Free energy of a spin-1 Heisenberg cluster of seven sites

Quantum spins a, b, c, d, e, f, g of size 1 have H = ΣJ S·S′ = a·b + a·c + a·f + b·c + b·d + b·g + c·e + d·g + f·g. With ħ and Boltzmann's constant 1, bound F = −T ln Z at T = 3.

Bounds are rounded outwards (lower ones down, upper ones up), and the gaps between them come from the printed numbers.

There are 3⁷ = 2187 states. With X = S(S + 1) = 2, the means mₙ of Hⁿ over them are m₁ = 0, m₂ = ΣJ²XX′/3 = (9×2²)/3 = 12 and, with two triangles, abc and bdg, m₃ = (2/3)ΣΠ(JX) − ΣJ³XX′/6 = (2/3)(2×8) − 36/6 = 14/3. Exact integer traces give the next ones as 1144/3, 11710/27, 478528/27, 2855762/81.

Adding angular momenta, (a·b + a·c + b·c) ≥ −3, f·(a + g) ≥ −3, (b·d + b·g + d·g) ≥ −3 and c·e ≥ −2, so H ≥ −11. Parallel spins give the ceiling 9.

Z/2187 is the mean over the spectrum of φ(x) = exp(−(1/3)x), whose derivatives alternate in sign. A Gauss, Radau or Lobatto rule replaces the spectrum by a few weighted nodes with the same first K moments. It fixes none, one or both of those two ends as nodes, and the others are the roots of an orthogonal polynomial. By Hermite's remainder it overestimates Z if it has a node at −11, and otherwise underestimates it.
K = 2: Radau gives (12/133) φ(−11) + (121/133) φ(12/11) ≈ 3.530 + 0.632, so F ≥ −27.349.
   Radau gives (27/31) φ(−4/3) + (4/31) φ(9) ≈ 1.3584 + 0.0064, so F ≤ −24.003.
K = 3: Lobatto gives 0.042334 φ(−11) + 0.8739 φ(−86/261) + 0.08374 φ(9) ≈ 1.6562 + 0.9754 + 0.0042, so F ≥ −25.979.
   Gauss, from the roots of 18x² − 7x − 216, gives 0.52802 φ((7 − √15601)/36) + 0.4720 φ((7 + √15601)/36) ≈ 1.5732 + 0.1392, so F ≤ −24.684.
K = 4: Radau, from the roots of 6117x² − 14037x − 60686, gives 0.015252 φ(−11) + 0.63588 φ(−2.205) + 0.34887 φ(4.500) ≈ 0.597 + 1.326 + 0.078, so F ≥ −25.152.
   Radau, from the roots of 3537x² + 8163x − 29726, gives 0.3585 φ(−4.274) + 0.6030 φ(1.966) + 0.03851 φ(9) ≈ 1.490 + 0.313 + 0.002, so F ≤ −24.842.
K = 5: Lobatto, from the roots of 1388061x² + 830925x − 12447442, gives 0.0073223 φ(−11) + 0.46410 φ(−3.3088) + 0.49938 φ(2.7102) + 0.02920 φ(9) ≈ 0.2865 + 1.3983 + 0.2023 + 0.0015, so F ≥ −24.979.
   Gauss, from the roots of x³ − 0.97405x² − 31.399x + 7.0220, gives 0.2162 φ(−5.255) + 0.6175 φ(0.2225) + 0.1663 φ(6.007) ≈ 1.2462 + 0.5734 + 0.0225, so F ≤ −24.903.
K = 6: Radau, from the roots of x³ − 3.325x² − 26.00x + 30.35, gives 0.0034500 φ(−11) + 0.31155 φ(−4.320) + 0.56661 φ(1.068) + 0.11839 φ(6.577) ≈ 0.135 + 1.315 + 0.397 + 0.013, so F ≥ −24.933.
   Radau, from the roots of x³ + 3.006095x² − 22.21324x − 26.42838, gives 0.134812 φ(−5.98120) + 0.54431 φ(−1.0876) + 0.30170 φ(4.0627) + 0.01918 φ(9) ≈ 0.98991 + 0.78215 + 0.07788 + 0.00095, so F ≤ −24.917.

Twenty traces took 4 s. Gaps are relative to −T ln 2187 − F, which is 1.85 at the last row's midpoint.
K | F ≥ | F ≤ | gap
6 | −24.933 | −24.917 | 0.86%
7 | −24.9239 | −24.9211 | 0.15%
8 | −24.92224 | −24.92179 | 0.024%
9 | −24.921964 | −24.921898 | 0.0036%
10 | −24.9219258 | −24.9219167 | 0.00049%
11 | −24.9219200 | −24.9219189 | 5.9×10⁻⁵%
For the lower bound at K = 6, the bond-by-bond floor −18 gives −24.959, and the floor −9.07 from a certified diagonalization gives −24.929.

The susceptibility has χT = tr M²e^(−H/T)/Z, with M = ΣSᶻ. The same rules bound that trace, on the spectrum weighted by M², and it is divided by the opposite bound on Z. The mean of M² over all states is ΣX/3 = 14/3, that of M²H is (2/9)ΣJXX′ = 8, and higher powers of H give 1948/27, 8620/27, 232876/81, 1434548/81. With K = 12:
T | F ≥ | F ≤ | χT ≥ | χT ≤
12 | −92.777 | −92.776 | 4.054 | 4.055
6 | −47.112 | −47.111 | 3.544 | 3.545
3 | −24.922 | −24.921 | 2.773 | 2.774
3/2 | −14.820 | −14.819 | 1.857 | 1.859
3/4 | −10.87 | −10.82 | 1.00 | 1.20